Weighted clusters for the spin-1 bilinear-biquadratic model on an eight-coordinated tetragonal net, J = (1, 1), b = 0.2

Spins 1 sit on an infinite eight-coordinated tetragonal net. Its 3D cell has two sites (A1, A2), and A2(1,1,0) is A2 shifted by (1,1,0) cells. Each cell's eight bonds form two symmetry classes:
class 1, J₁ = 1: A1–A2, A1–A2(1,1,0), A1–A2(1,0,−1), A1–A2(0,1,−1) (making separate nets)
class 2, J₂ = 1: A1–A1(1,0,0), A1–A1(0,1,0), A2–A2(1,0,0), A2–A2(0,1,0) (making sheets)
H = Σ J [Sᵢ·Sⱼ + b (Sᵢ·Sⱼ)²] counts each bond once, with b = 0.2 and ħ = 1. Bound the ground-state energy per site, e.

Bounds are rounded outwards (lower ones down, upper ones up), and a tiny safety margin can shift even round values. Unless stated otherwise, gaps and percentages come from the printed numbers.

Let c₁, c₂ be the means of ⟨S·S⟩ over each class and q₁, q₂ those of ⟨(S·S)²⟩ over each class. Then e = 2c₁ + 2c₂ + 0.4 q₁ + 0.4 q₂. One bond has S·S = −2, −1, 1 at total spin 0, 1, 2, with levels −1.2, −0.8, 1.2. Term by term, e ≥ −4 × 1.2 = −4.8000.

Any state bounds e from above. These repeat a unit along the given cell vectors, perhaps with commuting or disjoint gates on top, so that interval arithmetic can evaluate them on the infinite lattice.
optimized unit | repeated by | e ≤
four unentangled spins | (1,1,0) (1,0,−1) (1,−1,0) | −2.4 + 10⁻⁶
two 10-site clusters | (2,−1,−1) (1,3,0) (1,0,1) | −2.4936
two 10-site clusters joined by six 3-site and one 2-site gate | (2,−1,−1) (1,3,0) (1,0,1) | −2.5340

For Anderson's cluster bound, spread one cell's total couplings, 4 for c₁, 4 for c₂, 0.8 for q₁ and 0.8 for q₂, over the matching terms in a cluster, to make an operator W. Averaged over its symmetry copies, ⟨W⟩ = 2e in the ground state, so e ≥ λ/2 for its lowest eigenvalue λ. The weights can be tuned, and other terms added with weights that cancel over equivalent places, since neither changes that average. These are six of 39 clusters tried with tuned weights, each the best trade-off of bound and simplicity in its size range, except V, picked as a weaker contrast:
I, A1 with three of its eight neighbours: A1, A2, A1(−1,0,0), A1(0,−1,0)
II, A1 with four of its eight neighbours: A1, A1(−1,0,0), A1(0,−1,0), A2(1,0,−1), A2(0,1,−1)
III, A1 with five of its eight neighbours and one further site: A1, A1(−1,0,0), A1(0,−1,0), A2(1,0,−1), A2(0,1,−1), A2(0,0,−1), A2
IV, A1 with six of its eight neighbours and one further site: A1, A1(−1,0,0), A1(0,−1,0), A2(1,0,−1), A2(0,1,−1), A2(0,0,−1), A2, A2(1,1,0)
V, a class-2 square with four of its 22 neighbours: A1, A1(1,0,0), A1(1,1,0), A1(0,1,0), A2, A2(2,0,−1), A2(0,2,−1), A2(2,2,0)
VI, a square with six of its 21 neighbours: A1, A2, A2(1,0,0), A2(1,1,0), A2(0,1,0), A1(0,0,1), A1(1,0,0), A1(0,−1,0), A1(−1,0,0), A1(0,1,0)

The table has certified lower bounds on e, with the number of free weights in brackets. The gap is from a row's best bound to the best trial state's energy, relative to 3.6007, that state's depth below the infinite-temperature energy 16/15.
cluster | sites | bonds by class | equal weights | tuned weights | added pair terms | added four-site terms | gap | seconds
I | 4 | 1+2 | −3.5248 | none free | none free | none free | 28% | <0.1
II | 5 | 2+2 | −3.2001 | none free | −3.2001 (2) | none free | 18% | 0.1
III | 7 | 5+4 | −3.1031 | −3.0605 (6) | −3.0534 (12) | −3.0532 (21) | 14% | 0.4
IV | 8 | 6+4 | −3.0446 | −2.9887 (8) | −2.9750 (20) | −2.9746 (47) | 12% | 2
V | 8 | 4+4 | −3.4189 | none free | none free | none free | 25% | <0.1
VI | 10 | 8+8 | −2.9674 | −2.9548 (6) | −2.9247 (16) | not run | 11% | 9
On VI, tuned weights close 2.9% of the gap from −2.9674 and added pair terms 6.9%. The 7 sites of III beat the 8 of V by 0.3657.

Number the sites of VI from 1 to 10. Each row's terms share its weight evenly.
for | terms | equal weight | mean in a ground state of that W | tuned weight
c₁ | 1–2, 1–4 | 1 | −1.143 | 2
c₁ | 3–6, 5–6 | 1 | −1.188 | 0.6
c₁ | 3–7, 3–8, 5–9, 5–10 | 2 | −1.197 | 1.4
c₂ | 1–7, 1–8, 1–9, 1–10 | 2 | −1.156 | 2.9
c₂ | 2–3, 2–5, 3–4, 4–5 | 2 | −1.169 | 1.1
q₁ | 1–2, 1–4 | 0.2 | 2.123 | 0.4
q₁ | 3–6, 5–6 | 0.2 | 2.163 | 0.1
q₁ | 3–7, 3–8, 5–9, 5–10 | 0.4 | 2.175 | 0.3
q₂ | 1–7, 1–8, 1–9, 1–10 | 0.4 | 2.133 | 0.5
q₂ | 2–3, 2–5, 3–4, 4–5 | 0.4 | 2.149 | 0.3
Equal weights let c₁ be −1.197 on 3–7 but −1.143 on the equivalent 1–2. Tuning gives these two terms the weights 0.35 and 1.0, and both means become −1.214 in a mixture of the tuned W's lowest states. For total Sᶻ = 2, 3, 4, 5, 6, W's lowest levels are −5.9101, −5.9101, −5.9101, −4.9718, −3.8033, and no other sector goes below the least of them. With these rounded weights, interval Cholesky factorization proves W ≥ −5.9101, so e ≥ −2.9551. The table's −2.9548 comes from a separate certificate, with the weights tuned to seven decimals.

That optimum still tells apart operators that the lattice makes equivalent. Added terms equalize the sets (a) and (b) in turn, each the best of up to four tried, using five of the ten further free weights.
set | added terms | mean just before its turn | weight
(a) | S·S on 2–4 | 0.996 | 0.11
(a) | S·S on 3–5 | 0.921 | −0.8
(a) | S·S on 7–8, 9–10 | 0.997 | 0.43
(a) | S·S on 7–10, 8–9 | 0.961 | 0.26
(b) | S·S on 1–3, 1–5 | 0.963 | −1.07
(b) | S·S on 2–6, 4–6 | 0.966 | 0.35
(b) | S·S on 2–8, 2–9, 4–7, 4–10 | 0.984 | 0.72
The ten earlier weights are now 1.69, 0.76, 1.55, 2.92, 1.08, 0.31, 0.16, 0.33, 0.48, 0.32. With this rounding, W ≥ −5.8527, so e ≥ −2.9264, a gain of 0.0287. With unrounded weights, the two steps bring 91% and 9% of the gain. The table's −2.9247 comes from a separate certificate, with all 16 free weights tuned to seven decimals.

The best lower bound is the table's entry for VI with added pair terms, whose certificate isn't printed. So −2.9247 ≤ e ≤ −2.5340, which is 0.1340 to 0.5247 below the unentangled state's −2.4. Diagonalizing 12 sites with periods (2,−1,0) (1,1,1) (1,1,−1) gives an uncertified −0.7447, which the upper bound rules out for the infinite lattice.
uncertified mean | optimum of cluster VI | best trial state | difference × coefficient in e
c₁ | −1.1842 | −1.0346 | 0.2992
c₂ | −1.1360 | −1.0461 | 0.1798
q₁ | 2.1698 | 2.0290 | −0.0563
q₂ | 2.1194 | 2.0395 | −0.0320
The last column adds up to 0.3907, which is cluster VI's gap.

Retuning cluster IV, without added terms, at other values of b gives these bounds, beside its uncertified means:
b | e ≥ | c₁ | c₂ | q₁ | q₂
−0.4 | −8.3365 | −1.04 | −1.31 | 2.09 | 2.46
−0.2 | −6.5261 | −1.06 | −1.30 | 2.09 | 2.41
0 | −4.7403 | −1.07 | −1.30 | 2.07 | 2.35
0.4 | −1.2859 | −1.07 | −1.24 | 2.02 | 2.16
0.6 | 0.3429 | −1.00 | −1.15 | 1.93 | 1.93
1 | 2.3462 | −0.27 | −0.85 | 1.24 | 1.05
Used as a trial state at another b, the original ground state has energy e + (2q₁ + 2q₂)(b − 0.2), which can't be below that row's bound. Since e ≤ −2.5340, b = 0.6 gives 2q₁ + 2q₂ ≥ (0.3429 + 2.5340)/0.4 ≥ 7.192 and b = −0.4 gives 2q₁ + 2q₂ ≤ (−8.3365 + 2.5340)/(−0.6) ≤ 9.671.